A two-electron GaSb quantum dot in a magnetic field

Two electrons move in a continuous plane with ħω₀ = 5 meV of parabolic confinement and a perpendicular field of 0.9 T. GaSb is modelled by one band with m* = 0.041, dielectric constant 15.7 and |g*| = 9, taking 1 hartree = 27211.4 meV and μ_B = 0.057884 meV/T as exact. Is the ground state a singlet or a triplet?

Bounds on ε, on energies and on the fields at which levels change order are rounded outwards (lower ones down, upper ones up). Percentages come from the printed bounds.

In meV, ½ħω_c = 0.057884 × 0.9/0.041 = 1.2706, ħω = √(5² + 1.2706²) = 5.1589, and the effective hartree is 27211.4 × 0.041/15.7² = 4.5262. So the relative motion is p² + r²/4 + λ/r with λ = √(4.5262/5.1589) = 0.93667. If λ/r raises its lowest level of angular momentum m by ε, the energy is 5.1589(2 + m + ε) − 1.2706m, less 9 × 0.057884 × 0.9 = 0.4689 for the triplets of odd m. Only m ≥ 0 can win.

In the free state, Bazley gives ε ≥ min(λ/⟨r⟩, 2), and first order ε ≤ λ⟨r⟩/(2m + 1). The tangent 1/r ≥ 3/2a − r²/2a³ leaves an oscillator.
m | ⟨r⟩ | Bazley | a | tangent | first order
0 | √(π/2) | 0.747 | 1.6 | 0.8781 + 1(√0.5426 − 1), so 0.614 | 1.174
1 | (3/2)√(π/2) | 0.498 | 2.1 | 0.6691 + 2(√0.7977 − 1), so 0.455 | 0.587
2 | (15/8)√(π/2) | 0.398 | 2.5 | 0.5620 + 3(√0.8801 − 1), so 0.376 | 0.441

Now let f be that state times n powers of r. Rayleigh–Ritz gives upper bounds, and the inner projection λ/r ≥ λ|g⟩⟨g|r|g⟩⁻¹⟨g|, on the functions g = (free Hamiltonian − energy)f, gives lower ones.
m | at λ = 0 | simple bounds | n = 8
0 | 10.318 | [14.171, 16.375] | [15.20670, 15.20671]
1 | 13.737 | [16.306, 16.766] | [16.62823, 16.62824]
2 | 18.094 | [20.147, 20.370] | [20.31699, 20.31700]
The tangent at a = 2.9 puts m = 3 above 23.204 even with the Zeeman term, and rises by about 3.7 for each further m. So the ground state is the m = 0 singlet, with the m = 1 triplet 1.42152 to 1.42154 meV higher. Of the listed m, the simple bounds would leave m = 0 and 1 open.

The first five m have these energies at other fields, where a higher m may lie lower.
B (T) | ħω | λ | m = 0 | m = 1 | m = 2 | m = 3 | m = 4
0 | √(25 + 0²) = 5.000 | 0.9514 | [14.799, 14.800] | [17.844, 17.845] | [22.187, 22.188] | [26.838, 26.839] | [31.615, 31.616]
0.225 | √(25 + 0.3177²) = 5.010 | 0.9505 | [14.825, 14.826] | [17.442, 17.443] | [21.594, 21.595] | [25.820, 25.821] | [30.407, 30.408]
0.45 | √(25 + 0.63531²) = 5.0402 | 0.9476 | [14.902, 14.903] | [17.106, 17.107] | [21.086, 21.087] | [24.906, 24.907] | [29.322, 29.323]
1.35 | √(25 + 1.906²) = 5.351 | 0.9197 | [15.696, 15.697] | [16.390, 16.391] | [19.856, 19.857] | [22.236, 22.237] | [26.153, 26.154]
1.8 | √(25 + 2.541²) = 5.609 | 0.8983 | [16.351, 16.352] | [16.367, 16.368] | [19.671, 19.672] | [21.431, 21.432] | [25.199, 25.200]
2.7 | √(25 + 3.812²) = 6.287 | 0.8485 | [18.062, 18.063] | [16.848, 16.849] | [19.984, 19.985] | [20.659, 20.660] | [24.289, 24.290]

These selected pairs of levels provably change order:
m | n | between (T) | width/upper end | time
0 and 1 | 2 | 1.8057 and 1.8123 | 0.36% | 0.29 s
0 and 1 | 3 | 1.81020 and 1.81049 | 0.016% | 0.27 s
0 and 1 | 4 | 1.81039 and 1.81042 | 0.0017% | 0.26 s
1 and 3 | 8 | 9.60890 and 9.60891 | 0.00010% | 0.32 s